Building Bazley's bound for ¹Σg⁺, ³Σu⁺ and ¹Σu⁺ in He₂H³⁺ (line, R = 0.8 bohr)

Two electrons move in the continuum around fixed nuclei: He(1), H and He(2) lie on a line in that order, with spacing R, where R = 0.8. In atomic units Ĥ = h₁ + h₂ + 1/r₁₂, with h = −∇²/2 − 2/r_He(1) − 1/r_H − 2/r_He(2). Energies omit the nuclear repulsion, 2·2/0.8 + 4/1.6 = 7.5. The point group is D∞h, of whose rotations about the z axis only multiples of 45° are used to sort the states. In each of the sectors ¹Σg⁺ (totally symmetric), ³Σu⁺ (transforming like z) and ¹Σu⁺, the levels are E₀ ≤ E₁ ≤ …, with each multiplet counted once. Which configurations carry the lower bound on E₀?

Bounds are rounded outwards (lower ones down, upper ones up). Gaps and percentages come from the printed numbers.

The states of h below −0.65 are counted by the eigenvalues above 1 of its Birman–Schwinger kernel. Expanding that in 1950 Sturmians, with a bound on the rest, shows that eigenvalue number 30 is at most 0.969, so there are only 29: 5×σg + 4×σu + 4×πu + 2×πg + 2×δg + δu + φu. Gaussian orbitals |i⟩ approximate those, and 2×σg + πg + σu + πu more, marked °, allow for correlation. Bounds on their residuals prove h ≥ Σ eᵢ|i⟩⟨i| − 0.65(1 − P), where P projects on all 36. These are the main ones used below, with their radius about the centre of charge, their mean inverse distance from each kind of centre (which shows where they sit) and their e:

orbital | √⟨r²⟩ | ⟨1/r_He(1)⟩ | ⟨1/r_H⟩ | e
1σg | 0.860 | 1.38 | 1.67 | −5.024
1σu | 1.10 | 1.51 | 1.11 | −3.873
1πu | 1.51 | 0.74 | 0.85 | −2.290
2σg | 1.90 | 0.74 | 0.95 | −1.969
3σg | 1.9 | 0.75 | 0.67 | −1.713
2σu | 2.6 | 0.55 | 0.49 | −1.467
4σg | 3.8 | 0.37 | 0.45 | −1.006
5σg | 4.0 | 0.38 | 0.35 | −0.904
3σu | 3.6 | 0.35 | 0.34 | −0.819
4σu | 4.9 | 0.30 | 0.28 | −0.800
6σg° | 2.4 | 0.82 | 1.69 | −0.489
7σg° | 2.3 | 1.50 | 0.90 | −0.278
5σu° | 2.5 | 1.14 | 0.95 | −0.104
5πu° | 2.8 | 0.78 | 0.98 | −0.041

Without repulsion a configuration has its bare energy, the sum of its e. A state with an electron outside P is only known to lie above −5.024 − 0.65 = −5.674, a ceiling on every bound from these orbitals. Bazley's projection restores part of the repulsion: by Cauchy–Schwarz, 1/r₁₂ is at least the operator that is (Q r₁₂ Q)⁻¹ on a set Q of configurations and 0 elsewhere, so that replacement lowers every level. A bound is set either by an eigenvalue of the matrix inside Q or by something left outside. Q starts from the lowest configuration. Each later step adds the lowest one outside if that holds the bound down, and otherwise the one that gains most at that step. The first few give a certificate: with their bare energies D on a diagonal and a rounded matrix M ≥ Q r₁₂ Q, completing squares in D + M⁻¹ − x leaves as many negative ones as there are eigenvalues below x. That is done with the exact M⁻¹ and shown rounded, without terms under 0.0005, and rounding M and x can leave it a little below the table's row for the same configurations. The conclusions use each table's last row, and not these short certificates.

¹Σg⁺ has 7·8/2 (σg⊗σg) + 5·6/2 (σu⊗σu) + 5·6/2 (πu⊗πu) + 3·4/2 (πg⊗πg) + 2·3/2 (δg⊗δg) + 1·2/2 (δu⊗δu) + 1·2/2 (φu⊗φu) = 69 configurations. From above, 256 correlated Gaussians give −8.9600, which leaves 1.0880 to recover from bare (1σg)².

added to Q | its bare energy | bound set by | E₀ ≥ | recovered
(1σg)² | −5.024 − 5.024 = −10.048 | Q's matrix | −9.144 | 83.1%
(1σu)² | −3.873 − 3.873 = −7.746 | Q's matrix | −9.105 | 86.7%
1σg 2σg | −5.024 − 1.969 = −6.993 | Q's matrix | −9.082 | 88.8%
1σg 6σg° | −5.024 − 0.489 = −5.513 | Q's matrix | −9.072 | 89.7%
1σg 4σg | −5.024 − 1.006 = −6.030 | Q's matrix | −9.059 | 90.9%
(1πu)² | −2.290 − 2.290 = −4.580 | Q's matrix | −9.053 | 91.5%
1πu 5πu° | −2.290 − 0.041 = −2.331 | Q's matrix | −9.050 | 91.7%
all 69 |  | Q's matrix | −9.005 | 95.9%

For the first three, with x = −9.083:

rows of M | rows of M⁻¹, to four decimals | diagonal of D + M⁻¹ − x
1.106  −0.311  0.286 | 0.9908  0.1966  −0.1213 | 0.0258
−0.311  1.386  −0.294 | 0.1966  0.7855  0.0940 | 2.1225
0.286  −0.294  1.859 | −0.1213  0.0940  0.5715 | 2.6615

The quadratic form is about 2.661(v₃ − 0.046v₁ + 0.035v₂)² + 2.119(v₂ + 0.095v₁)² + 0.0012v₁². Outside Q nothing is below 1σg 3σg at −6.737, so E₀ ≥ −9.083, against the table's −9.082.

³Σu⁺ has 7·5 (σg⊗σu) + 5·3 (πu⊗πg) + 2·1 (δg⊗δu) = 52 configurations. From above, 256 correlated Gaussians give −8.1954, which leaves 0.7016 to recover from bare 1σg 1σu.

added to Q | its bare energy | bound set by | E₀ ≥ | recovered
1σg 1σu | −5.024 − 3.873 = −8.897 | Q's matrix | −8.264 | 90.2%
1σu 2σg | −3.873 − 1.969 = −5.842 | Q's matrix | −8.242 | 93.4%
1σu 6σg° | −3.873 − 0.489 = −4.362 | Q's matrix | −8.237 | 94.1%
1σu 4σg | −3.873 − 1.006 = −4.879 | Q's matrix | −8.230 | 95.1%
1σg 2σu | −5.024 − 1.467 = −6.491 | Q's matrix | −8.225 | 95.8%
1σg 5σu° | −5.024 − 0.104 = −5.128 | Q's matrix | −8.222 | 96.2%
1σg 4σu | −5.024 − 0.800 = −5.824 | Q's matrix | −8.219 | 96.6%
all 52 |  | Q's matrix | −8.205 | 98.6%

For the first three, with x = −8.238:

rows of M | rows of M⁻¹, to four decimals | diagonal of D + M⁻¹ − x
1.579  −0.371  −0.126 | 0.6660  0.1212  0.0524 | 0.0070
−0.371  2.145  −0.246 | 0.1212  0.4944  0.0631 | 2.8904
−0.126  −0.246  2.169 | 0.0524  0.0631  0.4712 | 4.3472

The quadratic form is about 4.347(v₃ + 0.012v₁ + 0.015v₂)² + 2.889(v₂ + 0.042v₁)² + 0.0013v₁². Outside Q nothing is below 1σg 2σu at −6.491, so E₀ ≥ −8.238, against the table's −8.237.

¹Σu⁺ has 7·5 (σg⊗σu) + 5·3 (πu⊗πg) + 2·1 (δg⊗δu) = 52 configurations. From above, 256 correlated Gaussians give −7.6164, which leaves 1.2806 to recover from bare 1σg 1σu.

added to Q | its bare energy | bound set by | E₀ ≥ | recovered
1σg 1σu | −5.024 − 3.873 = −8.897 | Q's matrix | −7.852 | 81.6%
1σg 2σu | −5.024 − 1.467 = −6.491 | Q's matrix | −7.832 | 83.2%
1σg 5σu° | −5.024 − 0.104 = −5.128 | Q's matrix | −7.811 | 84.8%
1σu 3σg | −3.873 − 1.713 = −5.586 | Q's matrix | −7.792 | 86.3%
1σg 4σu | −5.024 − 0.800 = −5.824 | Q's matrix | −7.777 | 87.5%
1σu 7σg° | −3.873 − 0.278 = −4.151 | Q's matrix | −7.759 | 88.9%
1σu 5σg | −3.873 − 0.904 = −4.777 | Q's matrix | −7.745 | 90.0%
all 52 |  | Q's matrix | −7.707 | 92.9%

For the first three, with x = −7.814:

rows of M | rows of M⁻¹, to four decimals | diagonal of D + M⁻¹ − x
0.958  −0.249  −0.175 | 1.0969  0.1227  0.1160 | 0.0139
−0.249  2.600  −0.395 | 0.1227  0.4098  0.0884 | 1.7328
−0.175  −0.395  2.073 | 0.1160  0.0884  0.5090 | 3.1950

The quadratic form is about 3.195(v₃ + 0.036v₁ + 0.028v₂)² + 1.730(v₂ + 0.069v₁)² + 0.0015v₁². Outside Q nothing is below 1σg 3σu at −5.843, so E₀ ≥ −7.814, against the table's −7.811.

Taking out of the full Q every configuration with an orbital of one symmetry lowers the bounds by:

orbitals | ¹Σg⁺ | ³Σu⁺ | ¹Σu⁺
σg | 1.043 (to bare (1σg)²) | 0.692 (to bare 1σg 1σu) | 1.190 (to bare 1σg 1σu)
σu | 0.050 | 0.692 (to bare 1σg 1σu) | 1.190 (to bare 1σg 1σu)
πu | 0.023 | 0.004 | 0.027
πg | 0.003 | 0.004 | 0.027
δg | under 0.001 | under 0.001 | under 0.001
δu | under 0.001 | under 0.001 | under 0.001
φu | under 0.001 | unused | unused

The full bounds took 41 s. In the vector that attains each (uncertified), the slack comes from the projected repulsion and from replacing h by e. Those two parts reach from the unrounded bound up to that vector's own true energy, and so need not add up to the gap to the Gaussians' upper bound. That gap is also given relative to the ionization energy (the ion's ground energy, from a separate trial function, less this level's upper bound: −5.023 + 8.960 = 3.937 for ¹Σg⁺, −5.023 + 8.195 = 3.172 for ³Σu⁺, −5.023 + 7.616 = 2.593 for ¹Σu⁺).

sector | leading weights | true − projected repulsion | ⟨h₁ + h₂⟩ − bare | gap
¹Σg⁺ | (1σg)² 0.976, (1σu)² 0.014, 1σg 2σg 0.0056 | 1.0253 − 0.9764 = 0.0489 | 0.0030 | 0.0450 (1.1%)
³Σu⁺ | 1σg 1σu 0.995, 1σu 2σg 0.0025, 1σg 2σu 0.00096 | 0.6840 − 0.6769 = 0.0071 | 0.0025 | 0.0096 (0.30%)
¹Σu⁺ | 1σg 1σu 0.979, 1σg 2σu 0.010, 1σu 3σg 0.0035 | 1.2261 − 1.1261 = 0.1000 | 0.0080 | 0.0906 (3.5%)